Ten spin-polarized electrons on Haldane's sphere at 2l = 21 with V₁ and V₃ repulsion

N = 10 spin-polarized electrons share the 22 orbitals of one Landau level on a sphere, a finite shell with l = 21/2. That is the value 2l = (5/2) N − 4 of Jain's ν = 2/5 state. With n_m the number of pairs of angular momentum 2l − m (m odd), and Haldane's pseudopotentials V_m as coefficients,
H = n₁ + 0.75 n₃.
Bound the ground-state energy E.

Bounds are rounded outwards (lower ones down, upper ones up), and the certificate's constant down. Gaps come from the printed numbers.

The 11 numbers n_m ≥ 0 sum to 45. Spread evenly over the pair states they give 13.39, the mean energy of all 646,646 states. The occupations 0011111000000001111100 of the L_z orbitals give E ≤ 10.22. An unrestricted determinant (0.2 s) gives E ≤ 10.03. The best vector in 16,660 occupation states (1 s) gives E ≤ 8.92. Gaps to the best upper bound are given as shares of the 4.47 gained below that mean.

Minimizing ⟨H⟩ over mean n_m, under conditions that every state obeys, bounds E from below. The rank-k density multipole has the square G_k = 10 + 2 Σ R_k(m) n_m ≥ 0, where the 6j symbol in R_k(m) = 22(−1)^m{21/2 21/2 21−m; 21/2 21/2 k} makes it a polynomial in x = (21 − m)(22 − m)/241.5 − 1: R₁ = x, R₂ = (483 x² + 2 x − 161)/320.
The G_k with k ≤ 1 leave the bound at the trivial 0.
With G₁ and G₂ alone, the minimum 1.55 has n₁ = 115/74, n₅ ≈ 33.12 and n₂₁ ≈ 10.33, where R₂ ≈ 0.326, −0.478, 1.000 and G₁ = G₂ = 0. Dually, with rounded multipliers, every V_m ≥ 0.1942 + 0.8159 R₁ + 0.6216 R₂, and Σ R_k n_m ≥ −5, so E ≥ 45·0.1942 − 5·1.4375 ≥ 1.55.
With G₁, …, G₃ alone, the minimum 4.51 has n₁ ≈ 4.51, n₅ ≈ 25.34, n₁₃ ≈ 7.91 and n₁₅ = 500/69, where R₃ ≈ −0.083, −0.198, 0.197, −0.163 and G₁ = G₂ = G₃ = 0. Dually, again with rounded multipliers, every V_m ≥ 0.2840 + 0.7074 R₁ + 0.6639 R₂ + 0.2828 R₃, so E ≥ 45·0.2840 − 5·1.6541 ≥ 4.50.
With G₁, …, G₆ alone, the minimum 4.61 has n₁ ≈ 4.62, n₅ ≈ 24.85, n₁₁ ≈ 0.359, n₁₃ ≈ 12.79 and n₂₁ ≈ 2.38, where R₆ ≈ −0.432, −0.168, 0.308, −0.103, 1.000 and G₁ = G₂ = G₃ = G₆ = 0.
With G₁, …, G₈ alone, the minimum 5.14 has n₁ ≈ 5.15, n₅ ≈ 21.43, n₉ ≈ 9.03, n₁₁ ≈ 0.243, n₁₅ ≈ 3.25, n₁₇ ≈ 4.83 and n₂₁ ≈ 1.07, where R₈ ≈ −0.204, −0.006, −0.280, −0.019, −0.103, −0.421, 1.000 and G₁ = G₂ = G₃ = G₆ = G₇ = G₈ = 0.
Each row gives the bound, and the multipole that its minimum violates most, both from unrounded n_m.
conditions | E ≥ | gap | worst multipole | time
G_k, k ≤ 1 | 0.00 | 200% | G₂ = −33 | <1 ms
G_k, k ≤ 2 | 1.55 | 165% | G₇ = −32 | <1 ms
G_k, k ≤ 3 | 4.51 | 99% | G₆ = −10 | <1 ms
G_k, k ≤ 4 | 4.51 | 99% | G₆ = −10 | <1 ms
G_k, k ≤ 5 | 4.51 | 99% | G₆ = −10 | 1 ms
G_k, k ≤ 6 | 4.61 | 96% | G₇ = −18 | 1 ms
G_k, k ≤ 8 | 5.14 | 85% | G₁₃ = −5.7 | 2 ms
G_k, k ≤ 10 | 5.14 | 85% | G₁₃ = −5.7 | 3 ms
G_k, k ≤ 12 | 5.28 | 81% | G₁₃ = −5.8 | 3 ms
G_k, k ≤ 16 | 5.44 | 78% | all ≥ 0 | 5 ms

A rounded certificate for the full linear program subtracts
0.384 G₁ + 0.312 G₂ + 0.111 G₃ + 0.062 G₆ + 0.061 G₇ + 0.036 G₁₂ + 0.028 G₁₃
from H, leaving the constant −9.9400 and pair energies ≥ 0.3408. So E ≥ 45·0.3408 − 9.9400 ≥ 5.39. The best trial state's excess of 3.53 over that sits, by unrounded values, in n₃ (33%), G₃ (21%), G₂ (15%), G₆ (8%), G₇ (7%) and G₁₂ (4%), with the other 12% in smaller terms. The unrounded certificate, which isn't printed, proves the stronger 5.44.

For cubic O, O†O + OO† has no three-body part, so it constrains the n_m too. Its positivity for O = a†a†a† (T1: 27 blocks up to 4×4, 50 ms) gives 7.28 (gap 37%). Adding O = a†a†a (T2: 31 blocks up to 11×11, 0.1 s) gives 8.00 (gap 21%). In all, 8.00 ≤ E ≤ 8.92, with the lower bound from the run with T2, whose own certificate isn't printed.

The mean n_m for m ≤ 19 at each optimum, and the structure factor from all the unrounded n_m (uncertified):
m | x | spread evenly | linear program | + T1, T2 | best trial
1 | 0.74 | 7.99 | 5.44 | 5.44 | 5.93
3 | 0.42 | 7.21 | 0 | 3.42 | 3.98
5 | 0.13 | 6.43 | 18.22 | 12.67 | 10.66
7 | −0.13 | 5.65 | 6.13 | 6.28 | 6.17
9 | −0.35 | 4.87 | 4.74 | 5.34 | 5.70
11 | −0.54 | 4.09 | 2.27 | 3.05 | 4.00
13 | −0.70 | 3.31 | 0 | 1.61 | 2.41
15 | −0.83 | 2.53 | 0.75 | 2.35 | 2.35
17 | −0.92 | 1.75 | 4.78 | 2.76 | 2.26
19 | −0.98 | 0.97 | 2.67 | 1.71 | 1.30
G_k/10 for k = 1, …, 12, linear program: 0, 0, 0, 2.65, 0.51, 0, 0, 0.46, 2.10, 1.28, 1.00, 0.
+ T1, T2: 0.01, 0.13, 0.36, 1.75, 0.64, 0.36, 0.35, 0.63, 1.26, 1.12, 0.68, 0.35.
Best trial: 0.03, 0.17, 0.67, 1.31, 0.63, 0.44, 0.41, 0.63, 1.10, 0.98, 0.68, 0.44.

With the same H and other fluxes:
2l | E ≥ | E ≤
19 | 9.88 | 10.74
20 | 8.90 | 9.81
21 | 8.00 | 8.92
22 | 7.20 | 8.10
The cusp E(20) + E(22) − 2E(21) lies between −1.74 and 1.91, which leaves its sign open.